The lowest F° level of four bosons on a centre of charge 18, by projecting the repulsion

Four identical spinless bosons of unit mass and charge −1 move around a fixed charge Z = 18. In the continuum and in atomic units, H = Σᵢ(pᵢ²/2 − 18/rᵢ) + Σᵢ<ⱼ 1/rᵢⱼ. The sector F° has L = 3 and odd parity, with multiplets at E₁ ≤ E₂ ≤ …. Enclose E₁.

Bounds and ranges are rounded outwards (lower ends down, upper ends up), with the blocks' levels rounded down. The shares kept and each step's gap come from the printed numbers.

Without repulsion the orbitals lie at −162/n², and F° begins with 1s³4f at −496.125; 1s³5f at −492.48. So E₁ ≥ −496.125. As Z → ∞ the lowest level becomes 1s³4f. The hydrogenic Slater integrals of 1s³4f, in units of Z, are F⁰ = 5/8 for 1s²; F⁰ = 122069/1953125, G³ = 704/48828125 for 1s4f.

For a projector P on pair functions, Cauchy–Schwarz gives 1/r₁₂ ≥ P(P r₁₂ P)⁻¹P (Bazley). With a single function this replaces ⟨1/r₁₂⟩ by 1/⟨r₁₂⟩. At Z = 18 the six pairs of 1s³4f F° are:
pair | number | ⟨1/r₁₂⟩ | ⟨r₁₂⟩ | share kept
1s² S | 3 | F⁰ = 11.25 | 0.1215 | 73%
1s4f F° | 3 | F⁰ + G³/7 = 1.125 | 1.003 | 89%
Summed over pairs, that keeps 27.7 of a repulsion of 37.1.

Let P cover all pairs from 1s, 4f, so that a boson outside this set feels no repulsion. Lower all omitted orbitals of each l to the first of them, written for instance ≥5f (Fox). This comparison Hamiltonian splits into blocks. The inner block, with all four in the set, has three states, starting at −468.450. The others have infinitely degenerate levels. Here are the lowest few, one for each symmetry of the core, which is named by its largest component:
1s³ S + ≥5f: −461.315 − 162/25 ≥ −467.795
1s² S + ≥2p, ≥3d: −315.772 − 162/4 − 162/9 ≥ −374.272
No such block undercuts −468.450, so E₁ ≥ −468.450.

Next we add hydrogenic shells or compact orbitals r^(l+j) exp(−36r), j = 0, 1, …, whose one-boson levels are also replaced by lower bounds. Compact (1,1) means one s and one p in all. At each step E₁ lies above the lesser of the two block columns, and below full CI in the same orbitals, all verified in interval arithmetic. Gaps are relative to 36.078, the best CI energy's rise above −496.125, and times leave out the integrals and the other moves.
step | added | states | inner block's lowest level | lowest other block | CI | gap | seconds | other moves tried, and their gaps
1 | 1s, 4f | 3 | −468.450 | S + ≥5f at −467.795 | −458.999 | 26% | 0.04 | –
2 | compact (1,1) | 18 | −462.768 | S + ≥5f at −462.112 | −459.312 | 9.6% | 0.02 | 5f: 25%
3 | compact (2,2,1) | 165 | −461.379 | S + ≥5f at −460.723 | −459.662 | 4.8% | 0.06 | 5f: 8.8%
4 | compact (3,3,2,1) | 1242 | −460.975 | S + ≥5f at −460.319 | −459.770 | 3.3% | 0.2 | 5f: 4.0%
5 | 5f | 2106 | −460.936 | S + ≥6f at −458.339 | −460.014 | 2.6% | 0.3 | compact (5,4,3,2): 2.8%
6 | compact (5,4,3,2) | 7704 | −460.754 | S + ≥6f at −458.159 | −460.043 | 2.0% | 1.6 | 6f: 2.5%
7 | compact (7,6,5,4,3) | 78250 | −460.562 | S + ≥6f at −457.971 | −460.047 | 1.4% | 17 | 6f: 1.9%
Thus −460.562 ≤ E₁ ≤ −460.047, from step 7.

These diagnostics are uncertified, and use unrounded values. The last CI state's repulsion of 35.0 comes mainly from the pair symmetries below. The fourth column is the share that the projection misses in each step's own CI state. The last is how far the lowest inner level, whichever state that then is, falls if this symmetry's repulsion is dropped.
symmetry | pairs | repulsion | missed at steps 1–7 | fall
S | 3.00 | 32.1 | 27%, 6.7%, 3.3%, 2.4%, 2.4%, 1.9%, 1.3% | 32.5
F° | 3.00 | 2.83 | 11%, 11%, 11%, 11%, 3.1%, 2.9%, 2.4% | 3.03
In all 0.48 is missed, 86% of it in S pairs, against a last gap of 0.515. Traces aside, the CI state (in brackets, the inner block's) has 3.000 (3.000) s and 1.000 (1.000) f bosons, and in unscreened orbitals it includes 91.3% (94.7%) 1s³4f and 8.3% (4.7%) 1s³5f.

The F° continuum starts at the lowest S level of three bosons, which a separate calculation puts in [−453.06, −453.05]. So E₁ is bound by 6.98 to 7.52. With the inner block's next level in place of its lowest, the lower bound on E₂ first clears −460.047 at step 5, with −458.403, and reaches −458.034 at step 7, which proves E₂ − E₁ ≥ 2.013.

Beyond first order, Δ = E₁ + (49/32)Z² − 2.06250Z lies in [−1.562, −1.047]. Projection and CI at other charges give:
Z = 6 (1s, 4f–7f + 25 compact): E₁ in [−43.940, −43.830], Δ in [−1.190, −1.080]
Z = 10 (1s, 4f–5f + 25 compact): E₁ in [−133.800, −133.578], Δ in [−1.300, −1.078]